Energy bounds for the spin-½ transverse-field Ising chain with silver-mean bonds

An infinite chain has spins Sₙ of length ½ (ħ = 1). A bond of type A adds −0.75 SˣₙSˣₙ₊₁ to H, and one of type B adds −SˣₙSˣₙ₊₁. Each site adds −0.25 Sᶻₙ. The letters are those of the infinite word that A → AAB, B → A generates. Bound the ground-state energy per site, e.

Bounds are rounded outwards (lower ones down, upper ones up). Gaps come from the printed bounds.

The word begins AABAABAAABAABAAABAABAABA. The letter counts transform by [[2, 1], [1, 0]], with leading eigenvalue 1 + √2, so A and B have frequencies √2/2 and (2 − √2)/2. Counting longer words in the substituted ones gives theirs likewise. Share each term equally among the windows of three spins that hold it. H is the sum of the windows' operators, so e is at least the mean of their lowest levels.

bonds | frequency | operator | lowest level
AA | −1 + √2 | −0.375 Sˣ₁Sˣ₂ − 0.375 Sˣ₂Sˣ₃ − (1/12) Sᶻ₁ − (1/12) Sᶻ₂ − (1/12) Sᶻ₃ | −0.2171
AB | (2 − √2)/2 | −0.375 Sˣ₁Sˣ₂ − 0.5 Sˣ₂Sˣ₃ − (1/12) Sᶻ₁ − (1/12) Sᶻ₂ − (1/12) Sᶻ₃ | −0.2440
BA | (2 − √2)/2 | −0.5 Sˣ₁Sˣ₂ − 0.375 Sˣ₂Sˣ₃ − (1/12) Sᶻ₁ − (1/12) Sᶻ₂ − (1/12) Sᶻ₃ | −0.2440

So e ≥ −0.2329.

On four spins equal shares give −0.2301. Shares may depend on the word, if they still add up along the chain. These optimized and rounded ones do better:

bonds | frequency | operator | lowest level
AAA | (−4 + 3√2)/2 | −0.18 Sˣ₁Sˣ₂ − 0.4 Sˣ₂Sˣ₃ − 0.17 Sˣ₃Sˣ₄ − 0.02 Sᶻ₁ − 0.1 Sᶻ₂ − 0.12 Sᶻ₃ − 0.01 Sᶻ₄ | −0.21184
AAB | (2 − √2)/2 | −0.18 Sˣ₁Sˣ₂ − 0.54 Sˣ₂Sˣ₃ − 0.44 Sˣ₃Sˣ₄ − 0.02 Sᶻ₁ − 0.12 Sᶻ₂ − 0.16 Sᶻ₃ − 0.05 Sᶻ₄ | −0.31973
ABA | (2 − √2)/2 | −0.04 Sˣ₁Sˣ₂ − 0.12 Sˣ₂Sˣ₃ − 0.05 Sˣ₃Sˣ₄ − 0.02 Sᶻ₂ − 0.04 Sᶻ₃ − 0.01 Sᶻ₄ | −0.05974
BAA | (2 − √2)/2 | −0.44 Sˣ₁Sˣ₂ − 0.52 Sˣ₂Sˣ₃ − 0.17 Sˣ₃Sˣ₄ − 0.06 Sᶻ₁ − 0.14 Sᶻ₂ − 0.12 Sᶻ₃ − 0.01 Sᶻ₄ | −0.30954

So e ≥ −0.2276.

From above, cut the chain into blocks in symmetrized ground states, so that cut bonds average to zero. For example, open blocks have ground energies −0.313 for A, −0.354 for B, −0.710 for AAA, −0.757 for AAB and −0.760 for ABA. Optimized cuts give e ≤ −0.163 for blocks of up to 2 spins, −0.188 for 4, −0.200 for 6, −0.205 for 8, −0.210 for 10, −0.212 for 12 and −0.214 for 14. With up to six, the main blocks are ABAAB (26% of the spins), BAABA (26%) and BAAAB (18%). After 8 substitutions A and B become blocks of 1393 and 577 spins that tile the chain with the frequencies of A and B. On them, matrix-product states of bond dimension 16 have energies of at most −313.80 and −129.84, so the mean energy over the mean length gives e ≤ −0.22523.

In the optimized lower bounds below, each window may pass to the next any operator on their common spins, which can beat the shares printed above. A gap is the distance to −0.22523, as a fraction of |e| ≈ 0.22523.

spins | words | equal shares | gap | optimized | gap | time
3 | 3 | −0.2329 | 3.4% | −0.2303 | 2.3% | 0.1 s
4 | 4 | −0.2301 | 2.2% | −0.2272 | 0.87% | 0.2 s
5 | 5 | −0.2288 | 1.6% | −0.22613 | 0.40% | 0.2 s
6 | 6 | −0.2281 | 1.3% | −0.22573 | 0.22% | 1 s

Hence −0.22573 ≤ e ≤ −0.22523. The lower bound comes from the optimized windows of six spins in this table, by a separate certificate that is not printed.